Temple and Lehmann bounds for the Haken exciton potential in the g wave

In the continuum in three dimensions, H = −½∇² + V(r) in atomic units, with V(r) = −(1 + 0.5(e^(−0.5r) + e^(−r)))/r. Bound the lowest level E with ℓ = 4, using N-term polynomials in r times r⁵ e^(−0.2r) or in r² times r⁵ e^(−0.0035r²) as reduced radial functions. Errors are relative to the binding energy.

Bounds are rounded outwards (lower ones down, upper ones up), and Temple's parameter ρ is rounded down. Errors and the gap come from the printed numbers.

Temple's bound, E ≥ ⟨H⟩ − σ²/(ρ − ⟨H⟩) with σ² = ⟨H²⟩ − ⟨H⟩², follows from (H − E)(H − ρ) ≥ 0. It needs a ρ above ⟨H⟩ and no higher than the rest of this sector's spectrum. Interval arithmetic shows V + 10/r² ≥ −0.011676 + 0.0031782192/sinh²(0.031r) − 0.0300199102 sech²(0.031r). That Pöschl–Teller potential, a constant plus ½[α²s(s − 1)/sinh²(αr) − α²b(b + 1) sech²(αr)] with α = 0.031, s = 3.12 and b = 7.42, adds ½[−α²(b − s − 2n)²] to that constant for n nodes. It therefore has its second level at −0.011676 + ½[−(0.031·2.3)²] ≈ −0.014218, so take ρ = −0.0143. For reference, node counting gives −0.0200061534 < E < −0.0200061532. The tables give the N-term Ritz upper bound, that state's variance and Temple bound, and Lehmann's lower bound. Brackets give errors from the middle of the node count's interval.

For u = r⁵ e^(−0.2r), Hu/u = −0.02 − 0.5e^(−0.5r)/r − 0.5e^(−r)/r. ⟨e^(−0.5r)/r⟩ = 1048576/87169610025 ≈ 0.00001202915 and ⟨e^(−r)/r⟩ = 1024/7061881225 ≈ 1.450039×10⁻⁷, so ⟨H⟩ ≈ −0.02000608708. The square is 0.0004 + 0.02e^(−0.5r)/r + 0.25e^(−r)/r² + 0.02e^(−r)/r + 0.5e^(−1.5r)/r² + 0.25e^(−2r)/r², so ⟨H²⟩ ≈ 0.000400000000 + 0.000000240583 + 0.000000005639 + 0.000000002900 + 0.000000000722 + 0.000000000044 ≈ 0.000400249888 and σ² ≈ 6.368×10⁻⁹. Temple subtracts (6.368×10⁻⁹)/0.005706 ≈ 1.116×10⁻⁶.
With u normalized and ru added, the matrices of 1, H and H² are S ≈ [[1, 27.5], [27.5, 825]], H ≈ [[−0.0200061, −0.550067], [−0.550067, −16.0008]] and G ≈ [[0.00040025, 0.0110046], [0.0110046, 0.314511]]. From the unrounded entries, Ritz's equation is λ² + 0.0327583803λ + 0.000255123343 ≈ 0. Lehmann's bound, the best Temple bound in the span, is the root below ρ of det(G − ρH − λ(H − ρS)), here λ² + 0.0255381034λ + 0.000110659987 ≈ 0.
N | Ritz | its σ² | its Temple bound | Lehmann
1 | −0.020006087 (0.00033%) | 6.37×10⁻⁹ | −0.0200073 (0.0057%) | −0.0200073 (0.0057%)
2 | −0.020006107 (0.00023%) | 5.86×10⁻⁹ | −0.02000714 (0.0049%) | −0.02000706 (0.0045%)
3 | −0.020006119 (0.00017%) | 5.12×10⁻⁹ | −0.02000702 (0.0043%) | −0.02000690 (0.0037%)
4 | −0.020006130 (0.00012%) | 4.17×10⁻⁹ | −0.02000687 (0.0036%) | −0.02000677 (0.0031%)
6 | −0.0200061437 (0.000048%) | 2.31×10⁻⁹ | −0.02000655 (0.0020%) | −0.02000647 (0.0016%)
8 | −0.0200061499 (0.000017%) | 1.06×10⁻⁹ | −0.02000634 (0.00093%) | −0.02000629 (0.00068%)
At N = 8 (70 ms), the Ritz state's innermost 1% of probability carries 95% of σ², and its outermost 1% carries 1%. The node count's ρ = −0.0139 would take Lehmann's bound to −0.02000628 (0.00063%).

For u = r⁵ e^(−0.0035r²), Hu/u = −1/r + 0.0385 − 0.0000245r² − 0.5e^(−0.5r)/r − 0.5e^(−r)/r. ⟨1/r⟩ = 64√70/(7875√π) ≈ 0.03836220, ⟨r²⟩ = 5500/7 ≈ 785.7143, ⟨e^(−0.5r)/r⟩ ≈ 2.546924×10⁻⁶ and ⟨e^(−r)/r⟩ ≈ 9.960413×10⁻⁹, so ⟨H⟩ ≈ −0.01911348. The square is 1/r² − 0.077/r + 0.00148225 + 0.000049r − 0.0000018865r² + 0.00000000060025r⁴ + e^(−0.5r)/r² − 0.0385e^(−0.5r)/r + 0.0000245r e^(−0.5r) + 1.25e^(−r)/r² − 0.0385e^(−r)/r + 0.0000245r e^(−r) + 0.5e^(−1.5r)/r² + 0.25e^(−2r)/r², so ⟨H²⟩ ≈ 0.0015555556 − 0.0029538893 + 0.0014822500 + 0.0013426770 − 0.0014822500 + 0.0004379375 + 0.0000001971 − 0.0000000981 + 0.0000000133 + 0.0000000016 − 0.0000000004 + 2×10⁻¹¹ + 2×10⁻¹¹ + 9×10⁻¹³ ≈ 0.000382394 and σ² ≈ 0.000017069. Temple subtracts 0.000017069/0.0048135 ≈ 0.003546.
Adding r²u gives S ≈ [[1, 785.714], [785.714, 729592]], H ≈ [[−0.0191135, −15.0268], [−15.0268, −12978.2]] and G ≈ [[0.000382394, 0.298305], [0.298305, 249.797]]. From the unrounded entries, Ritz's equation is λ² + 0.0294858λ + 0.000198251 ≈ 0. Lehmann's is λ² + 0.0216106λ − 0.0000208623 ≈ 0.
N | Ritz | its σ² | its Temple bound | Lehmann
1 | −0.01911 (4.5%) | 0.0000171 | −0.0227 (13%) | −0.0227 (13%)
2 | −0.01911 (4.5%) | 0.0000170 | −0.0227 (13%) | −0.0226 (13%)
3 | −0.01978 (1.1%) | 8.29×10⁻⁶ | −0.0213 (6.5%) | −0.02083 (4.1%)
4 | −0.01980 (1.0%) | 8.10×10⁻⁶ | −0.0213 (6.5%) | −0.02082 (4.1%)
6 | −0.0199362 (0.35%) | 4.531×10⁻⁶ | −0.02075 (3.7%) | −0.02042 (2.1%)
8 | −0.019976 (0.15%) | 2.73×10⁻⁶ | −0.02046 (2.3%) | −0.02026 (1.3%)
At N = 8 (1.3 s), the Ritz state's innermost 1% of probability carries 63% of σ², and its outermost 1% carries 4%.

With ρ = −0.0143, the tables give at best −0.02000629 ≤ E ≤ −0.0200061499, a gap of 0.00070%.